Anticommuting sets for a compass model in a field on a graph of seven sites and nine bonds

Each site has a spin ½ with Pauli matrices X, Y, Z, and a string is a product of these. Enclose the lowest eigenvalue E₀ of
  (a) H = −X₁X₂ − Z₁Z₃ + 2Y₂Y₄ + 2X₃X₄ − Z₄Z₅ − X₄X₆ − Y₅Y₆ − X₅X₇ − Z₆Z₇ − X₁ − X₂ − X₃ − X₄ − X₅ − X₆ − X₇
  (b) H = 2Z₁Z₂ + X₁X₃ + 2X₂X₄ + 2Z₃Z₄ + Y₄Y₅ + Z₄Z₆ + 2X₅X₆ + 2X₅X₇ + Y₆Y₇ − Y₁ − Y₂ − Y₃ − Y₄ − 2Y₅ − 2Y₆ − Y₇

Bounds are rounded outwards (lower ones down, upper ones up). Percentages come from the rounded numbers as printed.

(a) Giving each term its own lowest eigenvalue, E₀ ≥ −18. These terms anticommute:
  X₁X₂ with Z₁Z₃, Y₂Y₄
  Z₁Z₃ with X₃X₄, X₁, X₃
  Y₂Y₄ with X₃X₄, Z₄Z₅, X₄X₆, X₂, X₄
  X₃X₄ with Z₄Z₅
  Z₄Z₅ with X₄X₆, Y₅Y₆, X₅X₇, X₄, X₅
  X₄X₆ with Y₅Y₆, Z₆Z₇
  Y₅Y₆ with X₅X₇, Z₆Z₇, X₅, X₆
  X₅X₇ with Z₆Z₇
  Z₆Z₇ with X₆, X₇
A sum Σ aP of mutually anticommuting strings squares to Σ a², so it is at least −√(Σ a²). Splitting the terms into such groups,
  −X₃ − Z₁Z₃ ≥ −√(1 + 1) = −√2
  2X₃X₄ + 2Y₂Y₄ − Z₄Z₅ ≥ −√(4 + 4 + 1) = −3
  −Y₅Y₆ − X₅X₇ − Z₆Z₇ ≥ −√(1 + 1 + 1) = −√3
  −X₁ − X₂ − X₁X₂ − X₄ − X₅ − X₆ − X₄X₆ − X₇ ≥ −8 (term by term)
and E₀ ≥ −11 − √2 − √3 ≥ −14.1463.

Putting a = ⟨P⟩ gives Σ⟨P⟩² ≤ 1 on any such set. These inequalities can be added with weights, even where the sets overlap. The weighted sets
  1 × {X₁X₂, Z₁Z₃}
  1 × {Z₁Z₃, X₁}
  1 × {Z₁Z₃, X₃}
  1 × {Y₂Y₄, X₂}
  2 × {Y₂Y₄, X₃X₄, Z₄Z₅}
  1 × {Y₂Y₄, Z₄Z₅, X₄}
  1 × {Y₂Y₄, Z₄Z₅, X₄X₆}
  1 × {Z₄Z₅, Y₅Y₆, X₅}
  1 × {Y₅Y₆, X₅X₇, Z₆Z₇}
  1 × {Y₅Y₆, Z₆Z₇, X₆}
  1 × {Z₆Z₇, X₇}
add up to ⟨X₁X₂⟩² + 3⟨Z₁Z₃⟩² + 5⟨Y₂Y₄⟩² + 2⟨X₃X₄⟩² + 5⟨Z₄Z₅⟩² + ⟨X₄X₆⟩² + 3⟨Y₅Y₆⟩² + ⟨X₅X₇⟩² + 3⟨Z₆Z₇⟩² + ⟨X₁⟩² + ⟨X₂⟩² + ⟨X₃⟩² + ⟨X₄⟩² + ⟨X₅⟩² + ⟨X₆⟩² + ⟨X₇⟩² ≤ 12. By Cauchy–Schwarz, with each squared coupling divided by its coefficient in that sum,
  ⟨H⟩² ≤ 12·(1 + 1/3 + 4/5 + 4/2 + 1/5 + 1 + 1/3 + 1 + 1/3 + 1 + 1 + 1 + 1 + 1 + 1 + 1) = 168,
so E₀ ≥ −2√42 ≥ −12.9615.

For an upper bound, start from the state with X₁ = X₂ = X₄ = X₅ = X₆ = X₇ = 1, X₃ = −1. With c = cos θ and s = sin θ, U = exp(iθG/2) has U†PU = cP + i·sPG if P anticommutes with G. Apply U in turn for
  G = Y₂Z₄X₆, c₁ = 24/25, s₁ = 7/25
  G = Y₁Z₃, c₂ = 24/25, s₂ = 7/25
  G = Y₆Z₇, c₃ = 24/25, s₃ = 7/25
  G = Y₅Z₆, c₄ = 24/25, s₄ = −7/25
Only products of the fixed strings have nonzero means in the starting state, so ⟨X₁X₂⟩ = c₁c₂ = 576/625, ⟨Z₁Z₃⟩ = s₂ = 7/25, ⟨Y₂Y₄⟩ = −s₁ = −7/25, ⟨X₃X₄⟩ = −c₁c₂ = −576/625, ⟨Z₄Z₅⟩ = 0, ⟨X₄X₆⟩ = c₁c₃c₄ = 13824/15625, ⟨Y₅Y₆⟩ = −c₃s₄ = 168/625, ⟨X₅X₇⟩ = ⟨X₆⟩ = c₃c₄ = 576/625, ⟨Z₆Z₇⟩ = s₃ = 7/25, ⟨X₁⟩ = c₂ = 24/25, ⟨X₂⟩ = ⟨X₄⟩ = c₁ = 24/25, ⟨X₃⟩ = −c₂ = −24/25, ⟨X₅⟩ = c₄ = 24/25, ⟨X₇⟩ = c₃ = 24/25. This gives ⟨H⟩ = −576/625 − 7/25 + 2·(−7/25) + 2·(−576/625) − 13824/15625 − 168/625 − 576/625 − 7/25 − 24/25 − 24/25 + 24/25 − 24/25 − 24/25 − 576/625 − 24/25 ≤ −10.7215.

Hence −12.9615 ≤ E₀ ≤ −10.7215, a gap of 21% of the trial energy's depth below the spectrum's mean (at 0). Numerically (uncertified) E₀ ≈ −10.8383, so the lower bound has 95% of the slack. In the numerical ground state the sets have Σ⟨P⟩² ≈ 0.92, 0.99, 0.99, 0.99, 0.91, 0.99, 0.90, 1.00, 0.98, 1.00, 1.00. Equality in the bound would need, among other things, ⟨X₃⟩ ≈ 0.93, ⟨X₃X₄⟩ ≈ −0.93 and ⟨Y₅Y₆⟩ ≈ 0.31, where that state has −0.93, −0.88 and 0.24.

(b) Term by term, E₀ ≥ −23. These terms anticommute:
  Z₁Z₂ with X₁X₃, X₂X₄, Y₁, Y₂
  X₁X₃ with Z₃Z₄, Y₁, Y₃
  X₂X₄ with Z₃Z₄, Y₄Y₅, Z₄Z₆, Y₂, Y₄
  Z₃Z₄ with Y₄Y₅, Y₃, Y₄
  Y₄Y₅ with Z₄Z₆, X₅X₆, X₅X₇
  Z₄Z₆ with X₅X₆, Y₆Y₇, Y₄, Y₆
  X₅X₆ with Y₆Y₇, Y₅, Y₆
  X₅X₇ with Y₆Y₇, Y₅, Y₇
Grouping the terms,
  2Z₁Z₂ − Y₂ + 2X₂X₄ ≥ −√(4 + 1 + 4) = −3
  X₁X₃ − Y₃ + 2Z₃Z₄ ≥ −√(1 + 1 + 4) = −√6
  −2Y₅ + 2X₅X₇ ≥ −√(4 + 4) = −2√2
  2X₅X₆ + Z₄Z₆ − 2Y₆ ≥ −√(4 + 1 + 4) = −3
  −Y₁ − Y₄ + Y₄Y₅ − Y₇ + Y₆Y₇ ≥ −5 (term by term)
and E₀ ≥ −11 − 2√2 − √6 ≥ −16.2780.

The weighted sets
  2 × {Z₁Z₂, X₁X₃, Y₁}
  3 × {Z₁Z₂, X₂X₄, Y₂}
  2 × {X₁X₃, Z₃Z₄, Y₃}
  2 × {X₂X₄, Z₃Z₄, Y₄}
  2 × {X₂X₄, Z₃Z₄, Y₄Y₅}
  4 × {Z₄Z₆, X₅X₆, Y₆}
  4 × {X₅X₇, Y₅}
  2 × {X₅X₇, Y₇}
  2 × {Z₄Z₆, X₅X₆, Y₆Y₇}
add up to 5⟨Z₁Z₂⟩² + 4⟨X₁X₃⟩² + 7⟨X₂X₄⟩² + 6⟨Z₃Z₄⟩² + 2⟨Y₄Y₅⟩² + 6⟨Z₄Z₆⟩² + 6⟨X₅X₆⟩² + 6⟨X₅X₇⟩² + 2⟨Y₆Y₇⟩² + 2⟨Y₁⟩² + 3⟨Y₂⟩² + 2⟨Y₃⟩² + 2⟨Y₄⟩² + 4⟨Y₅⟩² + 4⟨Y₆⟩² + 2⟨Y₇⟩² ≤ 23. By Cauchy–Schwarz,
  ⟨H⟩² ≤ 23·(4/5 + 1/4 + 4/7 + 4/6 + 1/2 + 1/6 + 4/6 + 4/6 + 1/2 + 1/2 + 1/3 + 1/2 + 1/2 + 4/4 + 4/4 + 1/2) = 29371/140,
so E₀ ≥ −14.4843.

For an upper bound, take these blocks side by side (unnormalized, with Z = 1 on ↑):
  |↑↑↑⟩ + 2i|↑↑↓⟩ − 5|↑↓↓⟩ + i|↓↑↑⟩ − 5|↓↑↓⟩ + |↓↓↑⟩ − 2i|↓↓↓⟩ on sites 1, 2 and 4, with ⟨X₁⟩ = 0, ⟨Y₁⟩ = 42/61, ⟨Y₂⟩ = 38/61, ⟨Y₄⟩ = 10/61, ⟨Z₄⟩ = −55/61, ⟨Z₁Z₂⟩ = −41/61, ⟨X₂X₄⟩ = −24/61
  4|↑⟩ + i|↓⟩ on site 3, with ⟨X₃⟩ = 0, ⟨Y₃⟩ = 8/17, ⟨Z₃⟩ = 15/17
  7|↑↑↑⟩ + i|↑↑↓⟩ + 2i|↑↓↑⟩ + 3|↑↓↓⟩ + 4i|↓↑↑⟩ − 5|↓↑↓⟩ − 4|↓↓↑⟩ − 2i|↓↓↓⟩ on sites 5, 6 and 7, with ⟨Y₅⟩ = 35/62, ⟨Y₆⟩ = 37/62, ⟨Z₆⟩ = ⟨Y₇⟩ = 29/62, ⟨X₅X₆⟩ = −37/62, ⟨X₅X₇⟩ = −47/62, ⟨Y₆Y₇⟩ = 9/62
A term's mean is the product of its parts' means in the blocks. This gives ⟨H⟩ = 2·(−41/61) + 2·(−24/61) + 2·(15/17)·(−55/61) + (10/61)·(35/62) + (−55/61)·(29/62) + 2·(−37/62) + 2·(−47/62) + 9/62 − 42/61 − 38/61 − 8/17 − 10/61 − 2·(35/62) − 2·(37/62) − 29/62 ≤ −11.3523.

Hence −14.4843 ≤ E₀ ≤ −11.3523, a gap of 28% of the trial energy's depth below the spectrum's mean (at 0). Numerically E₀ ≈ −11.8935, so the lower bound has 83% of the slack. In the ground state the sets have Σ⟨P⟩² ≈ 0.99, 0.97, 0.97, 0.93, 0.76, 0.98, 0.87, 0.98, 0.67. Equality in the bound would need, among other things, ⟨Y₆Y₇⟩ ≈ −0.79, ⟨Y₄Y₅⟩ ≈ −0.79 and ⟨Y₅⟩ ≈ 0.79, where that state has 0.41, 0.11 and 0.48.